Quantum free energy of a crystal with the pyrochlore structure at T = 1/8

An infinite crystal has lattice vectors (0, 2, 2), (2, 0, 2) and (2, 2, 0), with A of mass 1 at (0, 0, 0), (0, 1, 1), (1, 0, 1), (1, 1, 0). Each pair along a unit vector n has energy ½κ(n·(u − u′))² in its displacements, with κ = 3 at distance √2 and κ = 1 at distance √6. With ħ and Boltzmann's constant 1, bound W, the excess of the quantum over the classical free energy per mode.

Bounds are rounded outwards (lower ones down, upper ones up), and the gaps between them come from the printed numbers.

W is the mean of g = T ln(sinh y/y), y = 4√x, over the eigenvalues x = ω² of D, the matrix of force constants. As a sum of T ln(1 + x/ν²) over Matsubara frequencies ν, g(x) has derivatives of alternating sign. Since (a − b)² ≤ 2a² + 2b² for each spring, x is at most twice the highest ω² of one atom with the rest clamped, so x ≤ 88/3.

Each site has six springs of 3 and twelve springs of 1, so its own block of D has eigenvalues 23/3, 23/3, 44/3 and it adds to tr D² 2×(23/3)² + (44/3)² + 6×9 + 12×1 = 1196/3.

For k = 0, 1, …, the moments mₖ = ⟨xᵏ⟩ begin 1, 10, 1196/9, 56828/27, 148869/4, 171635470/243, 6828939325/486. The means of (88/3 − x)xᵏ begin 58/3, 1444/9, 5380/3, 7945067/324, 93649088/243.

A Gauss, Radau or Lobatto rule replaces the spectrum by a few weighted nodes with the same moments up to order K, fixing none, one or both ends of x's range as nodes. The others are the roots of a polynomial that is orthogonal under the weight which vanishes at those ends. The rule integrates a Hermite interpolant of g, whose remainder has one sign, so rules with a node at 0 give lower bounds and the others upper bounds.
K = 1: Lobatto gives (29/44) g(0) + (15/44) g(88/3), so W ≥ 0.762.
   Gauss gives g(10), so W ≤ 1.178.
K = 2: Radau gives (74/299) g(0) + (225/299) g(598/45), so W ≥ 1.054.
   Radau gives (841/915) g(722/87) + (74/915) g(88/3) ≈ 0.9634 + 0.1809, so W ≤ 1.145.
K = 3: Lobatto gives 0.1697 g(0) + 0.7906 g(4035/361) + 0.03965 g(88/3) ≈ 0 + 0.9968 + 0.0887, so W ≥ 1.085.
   Gauss, from the roots of 666x² − 15711x + 68606, gives 0.6494 g(5.786) + 0.35064 g(17.804) ≈ 0.541 + 0.586, so W ≤ 1.127.
K = 4: Radau, from the roots of x² − 27.296x + 152.25, gives 0.08004 g(0) + 0.6791 g(7.816) + 0.2409 g(19.48) ≈ 0 + 0.685 + 0.424, so W ≥ 1.109.
   Radau, from the roots of x² − 20.87x + 80.45, gives 0.5587 g(5.102) + 0.4272 g(15.77) + 0.01407 g(88/3) ≈ 0.429 + 0.664 + 0.031, so W ≤ 1.124.

Gaps are relative to the last row's midpoint, W ≈ 1.12, and some odd K are skipped.
K | W ≥ | W ≤ | gap/W
5 | 1.1135 | 1.1215 | 0.71%
6 | 1.1176 | 1.1211 | 0.31%
7 | 1.1183 | 1.1204 | 0.19%
8 | 1.11935 | 1.12030 | 0.085%
10 | 1.11982 | 1.12014 | 0.029%
12 | 1.11994 | 1.12008 | 0.013%
These rules and 12 exact moments took 3 s. The Wigner–Kirkwood series begins 10/3 − 9568/405 + 29095936/76545 − 604928/75 ≈ −7706, with growing terms. Over a range of T, K = 8 gives:
T | W ≥ | W ≤
1/2 | 0.633195 | 0.633199
1/4 | 0.90155 | 0.90172
1/8 | 1.11935 | 1.12030
1/16 | 1.2708 | 1.2729
1/32 | 1.3679 | 1.3709

The derivatives of √x alternate too, so the K = 12 rules put the zero-point energy per mode at 1.5105 ≤ ⟨ω⟩/2 ≤ 1.5117.